Ground-state bootstrap of three planar rotors with ferromagnetic coupling

The angles φⱼ have period 2π, and nⱼ = −i ∂/∂φⱼ has no cut-off. H = n₁² + n₂² + n₃² + V, with
  V = −6 cos φ₁ + 2 cos φ₂ + cos φ₃ − cos(φ₁ − φ₃) − cos(φ₁ − φ₂) − cos(φ₂ − φ₃).
Bound the ground energy E₀ on both sides.

Bounds, including derived ones, are rounded outwards (lower ones down, upper ones up). Gaps and growth factors come from the printed numbers.

The ground state is invariant under (φ₁, φ₂, φ₃) → (−φ₁, −φ₂, −φ₃). For an angle θ, write i[H, θ] = 2κm with [θ, m] = i, and V′ = i[m, V]. The stationarity of m sin tθ is the recursion 2κt⟨m cos tθ m⟩ = ⟨V′ sin tθ⟩ − ½κt³⟨cos tθ⟩. For instance, at t = 1:
  θ = φ₁: κ = 1, m = n₁, V′ = 6 sin φ₁ + sin(φ₁ − φ₃) + sin(φ₁ − φ₂)
    ⟨m cos θ m⟩ = 1.5 − 0.25⟨cos φ₁⟩ + 0.25⟨cos φ₂⟩ + 0.25⟨cos φ₃⟩ − 1.5⟨cos 2φ₁⟩ − 0.25⟨cos(2φ₁ − φ₃)⟩ − 0.25⟨cos(2φ₁ − φ₂)⟩
  θ = φ₁ − φ₃: κ = 2, m = 0.5n₁ − 0.5n₃, V′ = 3 sin φ₁ + 0.5 sin φ₃ + sin(φ₁ − φ₃) + 0.5 sin(φ₁ − φ₂) + 0.5 sin(φ₂ − φ₃)
    ⟨m cos θ m⟩ = (2 − ⟨cos φ₁⟩ + 6⟨cos φ₃⟩ − 4⟨cos(φ₁ − φ₃)⟩ + ⟨cos(φ₁ − φ₂)⟩ + ⟨cos(φ₂ − φ₃)⟩ − 6⟨cos(2φ₁ − φ₃)⟩ + ⟨cos(φ₁ − 2φ₃)⟩ − 2⟨cos(2φ₁ − 2φ₃)⟩ − ⟨cos(2φ₁ − φ₂ − φ₃)⟩ − ⟨cos(φ₁ + φ₂ − 2φ₃)⟩)/16
  θ = φ₁ − φ₂: κ = 2, m = 0.5n₁ − 0.5n₂, V′ = 3 sin φ₁ + sin φ₂ + 0.5 sin(φ₁ − φ₃) + sin(φ₁ − φ₂) − 0.5 sin(φ₂ − φ₃)
    ⟨m cos θ m⟩ = (2 − 2⟨cos φ₁⟩ + 6⟨cos φ₂⟩ + ⟨cos(φ₁ − φ₃)⟩ − 4⟨cos(φ₁ − φ₂)⟩ + ⟨cos(φ₂ − φ₃)⟩ − 6⟨cos(2φ₁ − φ₂)⟩ + 2⟨cos(φ₁ − 2φ₂)⟩ − ⟨cos(2φ₁ − φ₂ − φ₃)⟩ − 2⟨cos(2φ₁ − 2φ₂)⟩ − ⟨cos(φ₁ − 2φ₂ + φ₃)⟩)/16

For a real periodic F, H is the local energy ε = (H exp F)/exp F plus a positive form in the operators ∂ⱼ − ∂ⱼF. Take
  F = 1.66 cos φ₁ − 0.74 cos φ₂ − 0.43 cos φ₃ + 0.23 cos(φ₁ − φ₃) + 0.21 cos(φ₁ − φ₂) + 0.29 cos(φ₂ − φ₃)
  ∂₁F = −1.66 sin φ₁ − 0.23 sin(φ₁ − φ₃) − 0.21 sin(φ₁ − φ₂)
  ∂₂F = 0.74 sin φ₂ + 0.21 sin(φ₁ − φ₂) − 0.29 sin(φ₂ − φ₃)
  ∂₃F = 0.43 sin φ₃ + 0.23 sin(φ₁ − φ₃) + 0.29 sin(φ₂ − φ₃)
  ε = −1.92515 − 4.0857 cos φ₁ + 1.0361 cos φ₂ + 0.4028 cos φ₃ + 1.3778 cos 2φ₁ − 0.6009 cos(φ₁ − φ₃) − 0.6467 cos(φ₁ − φ₂) + 0.2738 cos 2φ₂ − 0.4683 cos(φ₂ − φ₃) + 0.09245 cos 2φ₃ + 0.3818 cos(2φ₁ − φ₃) + 0.3486 cos(2φ₁ − φ₂) − 0.0989 cos(φ₁ − 2φ₃) − 0.1554 cos(φ₁ − 2φ₂) − 0.2146 cos(2φ₂ − φ₃) − 0.1247 cos(φ₂ − 2φ₃) + 0.0529 cos(2φ₁ − 2φ₃) + 0.0483 cos(2φ₁ − φ₂ − φ₃) + 0.0441 cos(2φ₁ − 2φ₂) + 0.0667 cos(φ₁ + φ₂ − 2φ₃) + 0.0609 cos(φ₁ − 2φ₂ + φ₃) + 0.0841 cos(2φ₂ − 2φ₃)
A sum of squares proves ε ≥ −5.6, so E₀ ≥ −5.6.

At level L, an operator O combines products of up to L of V's exponentials, and of up to L − 1 with one nⱼ. Every state has ⟨O†O⟩ ≥ 0, and the ground state is stationary and has ⟨O†[H, O]⟩ ≥ 0 too. The least and greatest ⟨H⟩ that they allow bound E₀, by exactly checked semidefinite duals. The gap is from the lower bound to the best trial energy, relative to the zero-point energy, E₀ − min V ≈ 2.78.

L | operators | lower, from ⟨O†O⟩ alone | lower | upper | gap | seconds
1 | 16 | −5.58 | −5.49 | none | 0.095 | 0.2
2 | 94 | −5.256 | −5.2304 | −4.51 | 0.0015 | 32

Trial states give E₀ ≤ −5.09 (a product state) and E₀ ≤ −5.2262 (all |nⱼ| ≤ 9). With constraints left out at level 2:

restriction | lower | distance from the best trial energy grows by
only multiples of one term's angle | −5.2356 | ×2.2
no new operator uses φ₁ − φ₂ | −5.2335 | ×1.7
no new operator uses φ₃ | −5.237 | ×2.6

The constraints bound other means too. The last two columns are uncertified.

mean of | certified at level 2, with ⟨H⟩ ≤ the trial energy | an optimum of ⟨O†O⟩ ≥ 0 at level 1 | product state
cos(φ₁ − φ₂) | [−0.510, −0.483] | −0.46 | −0.61
cos(φ₁ − φ₃) | [−0.383, −0.330] | −0.31 | −0.49
cos(φ₂ − φ₃) | [0.500, 0.551] | 0.58 | 0.42
cos φ₁ | [0.8250, 0.8287] | 0.82 | 0.84

The mean of −cos(φ₁ − φ₂) and of −cos(φ₁ − φ₃) is provably positive, so those terms are frustrated. O = −0.2 sin φ₁ − 0.7 sin φ₂ − sin φ₃ has zero mean, ⟨O[H, O]⟩ ≤ 0.879 and ⟨O²⟩ ≥ 0.89, so E₁ − E₀ ≤ 0.988 (diagonalization gives 0.864). The harmonic approximation min V + ½Σω, with min V ≈ −8.008 and ω ≈ 0.56, 2.28, 3.03, gives −5.073, which is provably too high.